The Hartree–Fock weight in HON, from energy moments

HON lies in the yz plane, with z pointing from O to N and H on the +y side. It has O–H = 1.01 Å, O–N = 1.25 Å and ∠HON = 113°. Ĥ is the Coulomb Hamiltonian of 12 electrons (4 more are frozen) in 9 orbitals: 3a′² 4a′² 5a′² 1a″² 6a′² 7a′² of Hartree–Fock (RHF) in cc-pVDZ, and the 3 virtual combinations closest to the STO-3G space. Its rounded integrals define a finite-basis problem, not the continuum one. Energies are in mEh, with totals counted from E(RHF) = −129.744 Eh. The Fock levels are 3a′ −1528 (65% on O), 4a′ −987 (48% on O), 5a′ −736 (64% on O), 1a″ −622 (83% on O), 6a′ −616 (67% on N), 7a′ −372 (81% on N), 2a″ 182 (83% on N), 8a′ 446 (61% on H) and 9a′ 687 (56% on N). Percentages are uncertified weights of orbitals on atoms and, below, of vectors in excitations i → a of the RHF determinant (only the largest are listed).

ψ is the lowest of 1316 ¹A′ states (in Cs), with energy E₀. Bound w = |⟨Φ|ψ⟩|², for the RHF determinant Φ, from its Lanczos coefficients a_k (diagonal) and b_k, which encode its energy moments, and a sharp floor under the second level. Bounds are rounded outwards. Widths are taken from the printed bounds; other table entries, intermediate steps and diagnostics use unrounded values.

As exceptions, (V/D)², the share of the variance and the share of the slack come from the printed numbers.

The second ¹A′ level (92% 7a′² → 2a″²), rounded down, is β = 43. A verified Cholesky factorization of Ĥ − β plus a rank-one term proves that only ψ lies below it (this step needs the whole matrix, and is not timed below). So w is Φ's whole weight below 43. These are the heaviest excitations in ψ, each with the norm V and mean energy D of its part of ĤΦ, and the first-order weight (V/D)² (all uncertified):
excitation | coupling V | energy D | (V/D)² | weight in ψ
7a′² → 2a″² | 28 | 141 | 0.039 | 0.0086
1a″ 6a′ → 2a″ 9a′ | 160 | 1415 | 0.013 | 0.0086
1a″² → 2a″² | 114 | 1234 | 0.0085 | 0.0085
1a″ → 2a″ | 0 | – | 0 | 0.0077
4a′ 1a″ → 2a″ 9a′ | 113 | 1841 | 0.0038 | 0.0025

Their V² make up 26% of the variance, b₁² = 448.67². With a₁ = 0, Cantelli's inequality gives w ≥ 43²/(43² + 448.67²) ≈ 0.0091. Next, a₂ = 2294.94, so the Ritz values are 1147.47 ∓ √(1147.47² + 448.67²) = −84.60 and 2379.54. As E₀ is below the first, averaging (Ĥ − 2379.54)² in Φ gives w ≤ (448.67² + 2379.54²)/2464.14² ≈ 0.966 (Gauss). For the other side, the pivots of the Lanczos matrix minus β start from d₁ = −43, with d₂ = 2294.94 − 43 + 448.67²/43 = 6933.4. Closing the chain with a* = β + b₂²/d₂ = 43 + 1024.86²/6933.4 = 194.5 makes β an eigenvalue, with the levels −328.2, 43 and 2774.6 (Gauss–Radau) and the lowest eigenvector (1, −0.7314, 1.4342). No spectrum with these moments has less weight below β (Chebyshev–Markov–Stieltjes), so w ≥ 1/(1 + 0.7314² + 1.4342²) ≈ 0.278.

Repeating this for 10 steps (19 ms to find a_k and b_k), the lowest levels also enclose E₀ (Lehmann, Ritz). The last column uses the uncertified w = 0.92284:
k | a_k | b_k | d_k | a* | E₀ ≥ | E₀ ≤ | w ≥ | w ≤ | width/(1 − w)
1 | 0 | 449 | −43 | −4639 | −4681.7 | 0 | 0.009 | 1 | 13
2 | 2295 | 1025 | 6934 | 194 | −328.2 | −84.5 | 0.278 | 0.966 | 8.9
3 | 3325 | 1779 | 3130 | 1054 | −160.0 | −96.5 | 0.597 | 0.952 | 4.6
4 | 4008 | 2036 | 2954 | 1447 | −123.8 | −100.6 | 0.772 | 0.945 | 2.2
5 | 4256 | 2183 | 2809 | 1739 | −112.7 | −102.4 | 0.849 | 0.939 | 1.2
6 | 4012 | 2019 | 2273 | 1836 | −108.9 | −103.6 | 0.881 | 0.935 | 0.70
7 | 4142 | 1993 | 2307 | 1765 | −107.1 | −104.3 | 0.899 | 0.931 | 0.41
8 | 4090 | 2013 | 2325 | 1786 | −106.2 | −104.6 | 0.909 | 0.928 | 0.25
9 | 4456 | 1968 | 2670 | 1494 | −105.59 | −104.87 | 0.916 | 0.927 | 0.14
10 | 3838 | 1937 | 2344 | 1643 | −105.33 | −104.96 | 0.9199 | 0.9256 | 0.074

At k = 3, 92% of the slack is in the lower bound, whose spectrum puts 0.37 at 43. The true second level has 0.0057, and the heaviest excited levels have 0.0057 at 43 (92% 7a′² → 2a″²), 0.0094 at 249 (61% 7a′ → 8a′) and 0.0079 at 315 (64% 1a″ → 2a″), uncertified. Lowering β to −31 or −76 would leave w ≥ 0.253 or 0.022. Knowing E₀ = −105.14 would give Eckart's w ≥ 43/148.14 ≈ 0.290, and Gordon's w ≤ 1/(1 + (105.14/448.67)²) ≈ 0.948, and then [0.818, 0.938] at k = 2, [0.885, 0.932] at k = 3 and [0.905, 0.929] at k = 4.

Varying O–N, with new orbitals each time:
O–N | b₁ | a₂ | b₂ | β | w ≥ (Cantelli) | w at k = 2 | w later | heaviest excitation
1.10 Å | 465 | 2671 | 1174 | 113 | 0.055 | [0.460, 0.973] | [0.9337, 0.9366] at k = 10 | 0.87% 1a″² → 2a″²
1.25 Å | 449 | 2295 | 1025 | 43 | 0.009 | [0.278, 0.966] | [0.9216, 0.9250] at k = 11 | 0.86% 7a′² → 2a″²
1.50 Å | 422 | 1845 | 925 | −28 | none | [0.068, 0.955] | [0.8696, 0.8738] at k = 15 | 2.4% 1a″ → 2a″
1.70 Å | 402 | 1601 | 871 | −63 | none | [0.011, 0.947] | [0.7987, 0.8025] at k = 19 | 4.6% 1a″ → 2a″
2.00 Å | 387 | 1378 | 836 | −103 | none | [0, 0.936] | [0.6792, 0.6884] at k = 20 | 7.2% 6a′² → 2a″²

So w falls at each step from 1.10 Å to 2.00 Å.